Eight quantum particles joined as a tree with four leaves: bounds from springs

Eight distinguishable particles of mass 1 move in the three-dimensional continuum at zero total momentum. They are bonded along 12, 13, 15, 26, 28, 34, 67, and H = Σpᵢ²/2mᵢ + Σ_bonds v(r), with ħ = 1. Bound the ground-state energy E for v = ln r and v = r⁴.

Bounds are rounded outwards (lower ones down, upper ones up), and the constants in their formulas in the safe direction. Percentages come from the printed numbers.

If the kinetic energy is at least Σap², with each p conjugate to its bond, then E is at least the sum of the lowest levels e(a) of ap² + v. The naive split divides each particle's 1/2m equally among its bonds. Any springs kr²/2 on the bonds give a split that wastes nothing: if their ground state has ⟨r²⟩ = (3/2)D on a bond, then a = kD²/2 and p = Σₗ⟨rₗ·r⟩pₗ/⟨r²⟩ (optimized Hall–Post). In the tables D, a and e are rounded down in turn, and sums count each bond of a row. For k = 1 the normal modes' z = ω² solve (z − 2)(z² − 4z + 2)(z⁴ − 8z³ + 18z² − 12z + 2) = 0, and are 0.251, 0.586, 0.729, 2, 2.33, 3.41, 4.69, so Σω = ΣD ≈ 9.07.
bonds | naive a | D | a
12 | 1/6 + 1/6 = 1/3 | 1.20467 | 0.72561
13, 26 | 1/6 + 1/4 = 5/12 | 1.25561 | 0.78827
15, 28 | 1/6 + 1/2 = 2/3 | 1.32406 | 0.87656
34, 67 | 1/4 + 1/2 = 3/4 | 1.35522 | 0.91831

For v = ln r, scaling gives e(a) ≥ 1.04433 + (ln a)/2. The best springs obey k ∝ 1/D, solved by iteration (0.08 s) and rounded.
bond | naive e | e at k = 1 | tuned k | D | a | e
12 | 0.4950 | 0.88395 | 1 | 1.21662 | 0.74008 | 0.89383
13 (×2) | 0.6065 | 0.92537 | 0.93 | 1.30627 | 0.79344 | 0.92864
15 (×2) | 0.8415 | 0.97845 | 0.85 | 1.43016 | 0.86927 | 0.97427
34 (×2) | 0.9004 | 1.00171 | 0.81 | 1.50029 | 0.91160 | 0.99805
Summing over bonds gives E ≥ 5.1918 (naive), 6.69501 (k = 1) and 6.69575 (tuned k). Parabolas α + 0.301 kr²/2 that touch v lie above it, so envelope theory gives Σα + (3/2)Σω ≤ 1.1481 + 12.7621 × √0.301, and E ≤ 8.1499. A Gaussian with variances sD has ⟨H⟩ ≤ 3.1906/s + 3.5 ln s + 3.6824, so E ≤ 6.8585 at s = 0.912. Write it as exp(−ρ²/4s). Any function of this hyperradius ρ sees at most −0.60774∇² + 7 ln ρ − 6.8041 in 21 dimensions, the operator that reproduces those terms, so E ≤ 6.8308. On a tree, a product of two-body ground states has no cross terms, so E ≤ 7 e(1) ≤ 7.3104, as e(1) ≤ 1.04434.
Thus 6.69575 ≤ E ≤ 6.8308. Relative to ⟨T⟩ = 3.5, the three splits fall short by 47%, 3.9% and 3.9%, and the envelope misses by 38%. Tuning the springs closes under 1% of the gap left at k = 1.

For v = r⁴, scaling gives e(a) ≥ 3.79967 a^(2/3). The best springs obey k ∝ D, solved by iteration (0.07 s) and rounded.
bond | naive e | e at k = 1 | tuned k | D | a | e
12 | 1.826 | 3.0681 | 0.92 | 1.25079 | 0.71965 | 3.0513
13 (×2) | 2.119 | 3.2423 | 0.95 | 1.28681 | 0.78654 | 3.2376
15 (×2) | 2.899 | 3.4801 | 0.98 | 1.33955 | 0.87925 | 3.4872
34 (×2) | 3.136 | 3.5898 | 1 | 1.35701 | 0.92073 | 3.5961
Summing over bonds gives E ≥ 18.134 (naive), 23.6925 (k = 1) and 23.6931 (tuned k). Parabolas α + 4.05 kr²/2 that touch v lie below it, so envelope theory gives Σα + (3/2)Σω ≥ −6.738 + 13.402 × √4.05, and E ≥ 20.233. A Gaussian with variances sD has ⟨H⟩ ≤ 3.3508/s + 182.23 s², so E ≤ 23.993 at s = 0.209. Functions of its hyperradius see at most −0.63825∇² + 0.37729 ρ⁴ in 21 dimensions, so E ≤ 23.924. On a tree, a product of two-body ground states has no cross terms, so E ≤ 7 e(1) ≤ 26.598, as e(1) ≤ 3.79968.
Thus 23.6931 ≤ E ≤ 23.924. Relative to the best upper bound, the three splits fall short by 24%, 0.97% and 0.97%, and the envelope misses by 15%. Tuning the springs closes under 1% of the gap left at k = 1.